Boundary terms in a cluster bound for the extended Hubbard model on the diamond chain with flux π at n = 1

Spin-½ electrons move on an infinite one-dimensional lattice with sites A, B and C in each cell. Each cell's bonds, with the far end's cell offset in brackets, are A–B, A–C, B–A(1), with t = 1; C–A(1), with t = −1. Coordination numbers are 4 for A, and 2 for B and C.

  H = Σ_bonds [−t T_ij + V q_i q_j] + Σ_sites (U/2) q_i²,

with T_ij = Σ_σ (c†_iσ c_jσ + h.c.) and q_i = n_i − 1. Here V = 1 and U = 6. There is n = 1 electron per site, and e is the ground-state energy per site.

Take the cluster A0 B0 C0 A1 B1 C1, with sites numbered 1 to 6 in that order. Sites are named by position, so B1 is site B of cell 1. Which equalities between the means of equivalent operators raise its lower bound on e most, starting from equal weights?

Bounds are rounded outwards (lower ones down, upper ones up). Gaps and percentages come from the printed numbers.

Averaging a ground state over the lattice's symmetries keeps its energy and gives equivalent terms equal means. The equivalent sites are B ~ C. Symmetries may change signs of c, so within a type a hopping on a bond of opposite t counts with a minus sign. So if a cluster operator h has the same total coefficient, for each type of term, as one cell of H, then 3e = ⟨h⟩, which is at least the lowest level λ of h over all sectors of particle number and Sᶻ. Particle–hole symmetry makes a chemical potential unnecessary. A cluster's means refer to the lowest state of h, or to a mixture if there are several. The cluster has the bonds 12 13 24 34 45 46. Equal weights give
  h = −(2/3)(T_12 + T_13 + T_24 + T_45 + T_46) + (2/3) T_34 + 1.5(q_1² + q_2² + q_3² + q_4² + q_5² + q_6²) + (2/3)(q_1 q_2 + q_1 q_3 + q_2 q_4 + q_3 q_4 + q_4 q_5 + q_4 q_6),
and e ≥ −0.8028. The largest sector has 400 states. Some of the means that should agree are (uncertified)
  q_1² 0.263, q_4² 0.320;
  q_2² 0.245, q_3² 0.245, q_5² 0.084, q_6² 0.084;
  T_12 1.185, T_13 1.185, T_24 0.979, −T_34 0.979, T_45 0.740, T_46 0.740;
  q_1 q_2 −0.134, q_1 q_3 −0.134, q_2 q_4 −0.104, q_3 q_4 −0.104, q_4 q_5 −0.062, q_4 q_6 −0.062.

Upper bounds come from trial states. Uncorrelated sites, filled at random so as to minimize just the on-site terms, have energy 0. A Hartree–Fock state (local spins up to 0.43, a net spin of 0.17 per site) gives e ≤ −0.5047. Matrix-product states of bond dimension 16 and 40 give e ≤ −0.5844 and −0.5845, the last with Sᶻ = 1/2 per cell. A gap is the distance from a lower bound to −0.5845, relative to the energy 0.5845 gained over the uncorrelated sites.

If operators F and G are equivalent in the lattice, a multiple of F − G may be added to h, and the best one forces ⟨F⟩ = ⟨G⟩. The sign changes can also make a mean vanish. Such operators are left out here, although forcing them to zero may gain more than any of these relations. We write S_i for the spin at i, Y_ij = Σ_σ (c†_iσ c_jσ + h.c.)(n_i,−σ − n_j,−σ)² and S_ij = ½ c†_i σ c_j + h.c. (σ being the Pauli matrices). For the five types of operator whose means disagree most, among simple ones on up to three orbitals, imposing just the most violated relation gives
  T_12 − T_45, with mean 0.445: e ≥ −0.7919;
  Y_12 − Y_45, with mean 0.416: e ≥ −0.7927;
  q_3² T_12 − q_5² T_46, with mean 0.261: e ≥ −0.7615;
  S_4·S_56 − S_1·S_23, with mean 0.212: e ≥ −0.7862;
  q_2² − q_5², with mean 0.161: e ≥ −0.7799.
Each step below makes such trials and keeps the best, reoptimizing all coefficients. An arrow is a translation, and ~ another symmetry.
step | F | G | their sites | ⟨F⟩, ⟨G⟩ before | both after | lower bound | its rise as a share of the starting gap
1 | q_3² T_12 | q_5² T_46 | C0 A0 B0 ~ B1 A1 C1 | 0.298, 0.037 | 0.112 | −0.7615 | 19%
2 | q_4² T_13 | −q_1² T_34 | A1 A0 C0 ~ A0 C0 A1 | 0.348, 0.155 | 0.229 | −0.7427 | 8.6%
3 | Y_12 | −Y_34 | A0 B0 ~ C0 A1 | 1.165, 0.527 | 0.713 | −0.7051 | 17%
4 | S_4·S_6 | S_1·S_3 | A1 C1 → A0 C0 | −0.201, −0.407 | −0.275 | −0.6929 | 5.6%
5 | −T_34 | T_24 | C0 A1 ~ B0 A1 | 0.962, 0.643 | 0.827 | −0.6840 | 4.1%
6 | Y_13 | Y_45 | A0 C0 ~ A1 B1 | 0.875, 0.553 | 0.658 | −0.6803 | 1.7%
7 | q_4² | q_1² | A1 → A0 | 0.282, 0.154 | 0.260 | −0.6577 | 10%
8 | q_3² | q_6² | C0 → C1 | 0.169, 0.069 | 0.129 | −0.6374 | 9.3%
9 | T_46 | T_24 | A1 C1 ~ B0 A1 | 0.913, 0.733 | 0.790 | −0.6312 | 2.8%
10 | q_2² T_46 | −q_5² T_34 | B0 A1 C1 ~ B1 C0 A1 | 0.099, 0.026 | 0.052 | −0.6253 | 2.7%
11 | S_2·S_4 | S_1·S_2 | B0 A1 ~ A0 B0 | −0.208, −0.349 | −0.227 | −0.6211 | 1.9%
12 | T_15 | −T_16 | A0 B1 ~ A0 C1 | −0.105, −0.544 | 0.254 | −0.6185 | 1.2%
13 | q_2² T_45 | q_5² T_24 | B0 A1 B1 ~ B1 B0 A1 | 0.089, 0.041 | 0.069 | −0.6136 | 2.2%
14 | S_5·S_6 | S_2·S_3 | B1 C1 → B0 C0 | 0.187, 0.145 | 0.148 | −0.6114 | 1.0%
15 | q_4² T_13 | q_4² T_12 | A1 A0 C0 ~ A1 A0 B0 | 0.212, 0.174 | 0.200 | −0.6098 | 0.7%

At step 7 the largest mismatch, 0.176 between S_4·S_5 and S_1·S_2, would have gained 0.0042, against 0.0226 for the one kept. Steps 1, 2, 3, 4, 6, 10, 11, 12, 13, 14 and 15 bring in operators that h did not contain. Rounded to three decimals, the final certificate adds to h
  0.345(q_3² T_12 − q_5² T_46) − 0.055(q_4² T_13 + q_1² T_34) + 0.44(Y_12 + Y_34) + 0.399(S_4·S_6 − S_1·S_3) + 0.036(−T_34 − T_24) + 0.183(Y_13 − Y_45) + 1.324(q_4² − q_1²) + 1.46(q_3² − q_6²) + 0.098(T_46 − T_24) + 0.519(q_2² T_46 + q_5² T_34) + 0.218(S_2·S_4 − S_1·S_2) + 0.007(T_15 + T_16) + 0.535(q_2² T_45 − q_5² T_24) + 0.184(S_5·S_6 − S_2·S_3) + 0.256(q_4² T_13 − q_4² T_12).
With 0, 1, 2, … electrons the lowest levels are about 13.00, 6.46, 1.56, −1.15, −1.791, −1.830, −1.830, −1.830, −1.791, −1.15, 1.56, 6.46, 13.00. The proved minimum gives e ≥ −1.8298/3 ≥ −0.6100. A separate certificate, not shown, has less rounded coefficients, and its own minimum over all particle numbers gives −0.6098.

Optimizing the weights of H's terms imposes 14 relations and gives −0.6381. Whole families, with P_ij = c†_i↑ c†_i↓ c_j↓ c_j↑ + h.c., X_ij = Σ_σ (c†_iσ c_jσ + h.c.)(n_i,−σ − ½) and R_kij = c†_k↑ c†_k↓ (c_i↓ c_j↑ + c_j↓ c_i↑) + h.c., add to that:
family | more relations | lower bound | share of that gap closed
+ S_i·S_j | 9 | −0.6068 | 58%
+ q_k² S_i·S_j | 38 | −0.6092 | 54%
+ Y_ij | 6 | −0.6199 | 34%
+ S_k·S_ij | 17 | −0.6285 | 18%
+ R_kij | 17 | −0.6304 | 14%
+ q_k² T_ij | 21 | −0.6305 | 14%
+ q_k T_ij | 17 | −0.6320 | 11%
+ P_ij | 9 | −0.6322 | 11%
+ q_i q_j | 4 | −0.6330 | 10%
+ q_i² q_j² | 9 | −0.6332 | 9.1%
+ X_ij | 6 | −0.6343 | 7.1%
+ the families on up to two orbitals together | 44 | −0.6013 | 69%
The first eight families' largest mismatches at the optimized weights are S_4·S_5 −0.182 against S_1·S_3 −0.332; q_4² S_5·S_6 0.032 against q_1² S_2·S_3 −0.014; Y_13 0.682 against Y_45 0.597; −S_4·S_23 −0.145 against S_4·S_56 −0.237; R_123 0.156 against R_456 0.126; q_3² T_12 0.123 against q_5² T_46 0.097; −q_5 T_26 0.033 against q_2 T_35 0.005; P_23 −0.002 against P_56 −0.039.
The family T_ij, with one relation, gains next to nothing alone and has no row. The last row took 3 s from a warm start, and the 15 chosen relations reach 96% of its gain over their starting point.

The gap 0.0168 of the best bound splits among the terms of H by the difference of their uncertified means (each T as on the first bond of its type):
term | coefficient per site | mean in the bound | in the best trial state | part of the gap
q_i² on A | 1 | 0.24545 | 0.24293 | −0.00252
q_i² on B and C | 2 | 0.13725 | 0.13881 | 0.00312
T_ij | −4/3 | 0.77840 | 0.76765 | 0.01433
q_i q_j | 4/3 | −0.06247 | −0.06119 | 0.00171
These approximate parts add up to 0.01664.

Result: −0.6013 ≤ e ≤ −0.5845, a gap of 2.9%. The lower bound comes from adding the families on up to two orbitals together, by a separate certificate that is not shown. The best mean-field energy found, −0.5047, is too high by 0.0798 to 0.0966.